Temple's bound for LiH³⁺ as a diatomic

Nuclei 1,2, of charges 3, 1, are fixed on the z axis at 0 and 3. An electron in ℝ³, at distances r₁, r₂ from them, has H = −½Δ − 3/r₁ − 1/r₂ in atomic units. We enclose its ground energy E from a trial function's mean ⟨H⟩ and variance σ².

Bounds are rounded outwards (lower ones down, upper ones up), and gaps come from the printed numbers. Each basis's ⟨H⟩ and Eckart's numerator are rounded up, and ρ and Eckart's denominator down.

The point group is C∞v, and no two sites are equivalent. The distances, which the sums use unrounded, are
site | to 1 | to 2 | others' charge/distance, summed | ⟨H⟩ in its 1s orbital
1 | 0 | 3 | 0.333 | −4.83
2 | 3 | 0 | 1.00 | −1.49

The ground state has no node, so the group leaves it unchanged, and all trial functions below are invariant too. If ρ is at most the next level of that symmetry, then ⟨(H−E)(H−ρ)⟩ ≥ 0, so E ≥ ⟨H⟩ − σ²/(ρ − ⟨H⟩) once ⟨H⟩ < ρ. Birman–Schwinger with N Sturmian shells on each of the 2 sites and a bounded tail certifies these floors under the first three such levels:
N | lowest | second | third | time
2 | −5.56 | −2.04 | −1.69 | 10 ms
4 | −5.13 | −1.74 | −1.47 | 8 ms
6 | −4.97 | −1.71 | −1.42 | 10 ms
8 | −4.91 | −1.69 | −1.40 | 10 ms
12 | −4.87 | −1.69 | −1.39 | 30 ms
20 | −4.843 | −1.680 | −1.376 | 0.2 s
So take ρ = −1.68.

As a first trial function u, add up
2e^(−0.8r₁²) + 10e^(−4r₁²) + 8e^(−25r₁²).
With T = −½Δ and V = T − H, normalized u has ⟨T⟩ = 4.67, ⟨V⟩ = 9.45, ‖Tu‖² = 77.6, 2⟨Tu,Vu⟩ = 197.9 and ⟨V²⟩ = 163.5. So ⟨H⟩ is in [−4.78, −4.77] and σ² = ‖Hu‖² − ⟨H⟩² ≈ 77.6 − 197.9 + 163.5 − 22.8, from unrounded integrals, is at most 20.6, which gives E ≥ −4.78 − 20.6/3.09 ≥ −11.5.

Now give each site Gaussians with exponents 0.2×2.5ʲ, j = 0–31 for s, 1–10 for p, 1–6 for d and 2–4 for f, and keep their combinations of that symmetry; the interval integrals take 0.5 s. Temple uses the Ritz vector, and Lehmann's bound is Temple's maximized over the basis, which grows in j or in angular momentum, whichever gives the smaller σ². The split is the percentage of σ² within 0.04 of a site, from 0.04 to 0.4, and beyond 0.4 (uncertified).
basis | size | ⟨H⟩ | σ² ≤ | split | Temple | Lehmann | its gap/(−E)
s, j≤3 | 8 | −4.397 | 20.0 | 38/54/8 | −11.76 | −6.24 | 38%
s, j≤6 | 14 | −4.820 | 15.2 | 87/13/<1 | −9.67 | −6.05 | 25%
s, j≤10 | 22 | −4.833 | 3.06 | 99/1/<1 | −5.81 | −5.41 | 12%
s, j≤15 | 32 | −4.8333 | 0.322 | 99/<1/1 | −4.936 | −4.927 | 1.9%
s, j≤20 | 42 | −4.8333 | 0.0344 | 95/1/4 | −4.845 | −4.844 | 0.22%
s, j≤25 | 52 | −4.83333 | 0.00503 | 66/4/30 | −4.8350 | −4.8349 | 0.032%
s, j≤31 | 64 | −4.833339 | 0.00193 | 12/9/79 | −4.83396 | −4.83392 | 0.012%
sp, j≤31 | 84 | −4.833674 | 0.000556 | 41/7/52 | −4.83386 | −4.83384 | 0.0034%
spd, j≤31 | 96 | −4.833688 | 0.000473 | 47/8/45 | −4.83384 | −4.83383 | 0.0029%
spdf, j≤31 | 102 | −4.833690 | 0.000458 | 48/8/44 | −4.83384 | −4.83383 | 0.0029%
In the last row Temple's bound is 0.000458/3.15 ≈ 0.00015 under ⟨H⟩, and beats the Sturmian floor −4.843.

Raising the top exponent from 1907 to 186265 divides σ² by 9.5 and lifts Temple's bound by 0.87, while the unrounded ⟨H⟩ moves by 6×10⁻⁵. A missing cusp costs variance in proportion to (charge × ψ)² at the site. The best ψ has |ψ| = 2.9 at {1} and |ψ| = 0.0010 at {2}, which, counting every site, predicts shares of 100% and <1%; within 0.04 of the sites, the row s, j≤15 has 100% and <1%. In the row s, j≤3, Lehmann's vector cuts Temple's error, measured from −4.833690, 4.9-fold although only 23% of it is the wanted state; 39% is the last row's second Ritz state, at −1.67.

Leaving out some of the 102 functions moves the two unrounded bounds as follows:
left out | ⟨H⟩ rises by | Lehmann falls by
j>10 | 6.1×10⁻⁵ | 0.26
exponents up to 0.5 | 0.0049 | 0.0015
p | 0.00031 | 8.0×10⁻⁵
d | 1.3×10⁻⁵ | 9.7×10⁻⁶
f | 1.5×10⁻⁶ | 2.2×10⁻⁶
those on {1} | 3.2 | no bound is left
those on {2} | 1.4×10⁻⁶ | 1.6×10⁻⁶

With ρ = −2.04 from N = 2, Temple's last gap would be 0.00016 in place of 0.00015. Lehmann's method with two levels under ρ = −1.38 gives E ≥ −4.83382. Its floor for the second level of this symmetry is no better than the Sturmian one, which, with the second Ritz value, puts that level in [−1.6800, −1.6719], which is [3.1536, 3.1620] above E. By Eckart's inequality, at most (⟨H⟩ − E)/(ρ − E) ≤ 0.00013/3.15 ≤ 4.2×10⁻⁵ of the last Ritz vector's squared norm lies outside the true state. Altogether −4.83382 ≤ E ≤ −4.83369.